Coupled CH₃ and CD₃ tops in N-fluorodimethylamine

In N-fluorodimethylamine (SMILES CN(C)F), top 1 is a CH₃ on N and top 2 a CD₃ on N. Let φᵢ be top i's angle from the potential's minimum, right-handed about the bond that points out to it. With pᵢ = −i∂/∂φᵢ, yᵢ = 1 − cos 3φᵢ and sᵢ = sin 3φᵢ, the model on the torus is, in cm⁻¹,

H = 5.48p₁² + 2.92p₂² − 0.33p₁p₂ + 761y₁ + 761y₂ + 60y₁y₂ − 83s₁s₂.

The potential was fitted to MP2/def2-TZVP energies of relaxed structures (rms error 10 cm⁻¹), and the kinetic terms come from the moments of inertia; the rounded numbers define H. Each pᵢ is conserved modulo 3. Let E(σ₁,σ₂) be the lowest level with pᵢ ≡ σᵢ, and bound E(0,0), E(1,0), E(0,1), E(1,1) and E(1,−1) well enough to order them. All claims are about this model, not about experiment.

Bounds, including derived ones and the separated tops' levels, are rounded outwards (lower ones down, upper ones up), unless marked ≈. The percentage comes from the printed numbers.

First separate the tops, using −0.33p₁p₂ ≥ −0.165(p₁² + p₂²), 60y₁y₂ ≥ 0 and −83s₁s₂ ≥ −41.5(s₁² + s₂²). Then H ≥ h₁ + h₂, with h₁ = 5.315p₁² + 761y₁ − 41.5s₁² and h₂ = 2.755p₂² + 761y₂ − 41.5s₂². Plane waves with a bounded tail give their two lowest levels from below: h₁ has 125.306 and 371.462 for σ = 0, and 125.306 and 371.462 for σ = ±1; h₂ has 90.647 and 269.734 for σ = 0, and 90.647 and 269.734 for σ = ±1. The sum of the two tops' lowest levels bounds a sector's lowest level. The smaller sum with one top excited, β, bounds its next level.

In every sector the separable bound is 215.953, and β = 395.04.

Against the upper bound E(0,0) ≤ 232.416564 found below, this is 16.5 too low (7.1% of E(0,0), in 400 ms), whereas the product state closest to the last Ritz vector below gives E(0,0) ≤ 232.515, 0.098 higher. Switching on one coupling at a time (uncertified), −0.33p₁p₂ moves the level by −0.047 and leaves a slack of 4.7; 60y₁y₂ moves the level by 0.35 and leaves a slack of 0.36; −83s₁s₂ moves the level by −0.28 and leaves a slack of 11.

In waves with pᵢ = σᵢ + 3kᵢ, the diagonal is the kinetic energy plus 1582, and the elements for a step in (p₁, p₂) are −410.5 for ±(3, 0), −410.5 for ±(0, 3), 35.75 for ±(3, 3) and −5.75 for ±(3, −3). Keep |kᵢ| ≤ M. The Ritz vector's mean and variance, evaluated exactly, go into Temple's inequality with β. In the table it first beats the separable bound at M = 4, where it is 233.388 − 1134.8/(395.04 − 233.388) ≈ 226.37 for E(0,0). Differences between sectors are taken before the levels' bounds are rounded.

M | E(0,0) | E(1,0) − E(0,0) | E(0,1) − E(0,0) | E(1,1) − E(1,−1) | time
1 | no bound | no bound | no bound | no bound | 8 ms
2 | [−48, 286] | [−346, 336] | [−340, 335] | [−357, 358] | 20 ms
3 | [190, 242] | [−54, 52] | [−53, 52] | [−57, 57] | 30 ms
4 | [226.3, 233.4] | [−8, 8] | [−8, 8] | [−9, 9] | 50 ms
5 | [231.82, 232.49] | [−0.8, 0.7] | [−0.9, 0.7] | [−0.9, 0.9] | 80 ms
6 | [232.379, 232.421] | [−0.043, 0.041] | [−0.06, 0.05] | [−0.07, 0.07] | 100 ms
7 | [232.4150, 232.4167] | [−0.0018, 0.0017] | [−0.0027, 0.0018] | [−0.0028, 0.0028] | 200 ms
8 | [232.416520, 232.416567] | [−4.7×10⁻⁵, 4.8×10⁻⁵] | [−9×10⁻⁵, 5×10⁻⁵] | [−9×10⁻⁵, 9×10⁻⁵] | 200 ms
9 | [232.416563, 232.416565] | [−0.3×10⁻⁶, 1.6×10⁻⁶] | [−1.9×10⁻⁶, 1.0×10⁻⁶] | [−1.9×10⁻⁶, 1.9×10⁻⁶] | 300 ms
10 | [232.416563, 232.416564] | [6.27×10⁻⁷, 6.53×10⁻⁷] | [−2.8×10⁻⁸, 1.4×10⁻⁸] | [−2.9×10⁻⁸, 2.9×10⁻⁸] | 300 ms
11 | [232.416563, 232.416564] | [6.3993×10⁻⁷, 6.4019×10⁻⁷] | [−1.7×10⁻¹⁰, 2.8×10⁻¹⁰] | [−3.2×10⁻¹⁰, 3.2×10⁻¹⁰] | 400 ms
12 | [232.416563, 232.416564] | [6.4006×10⁻⁷, 6.4007×10⁻⁷] | [1.410×10⁻¹⁰, 1.446×10⁻¹⁰] | [−2.6×10⁻¹², 2.6×10⁻¹²] | 700 ms
13 | [232.416563, 232.416564] | [6.4006×10⁻⁷, 6.4007×10⁻⁷] | [1.4357×10⁻¹⁰, 1.4360×10⁻¹⁰] | [−1.6×10⁻¹⁴, 1.6×10⁻¹⁴] | 800 ms

The sign of E(1,0) − E(0,0) is fixed at M = 10, the sign of E(0,1) − E(0,0) is fixed at M = 12 and the sign of E(1,1) − E(1,−1) stays open. The splitting E(1,0) − E(0,0) is 19.188 to 19.189 kHz. For independent tops the splittings would add; here the mean of E(1,±1) departs from that by an amount in [−2.2×10⁻¹⁴, 2.2×10⁻¹⁴].

Gaps and ratios use the printed bounds unless stated. Intermediate decimals and uncertified values are each rounded from full precision. The conclusions use the row M = 13.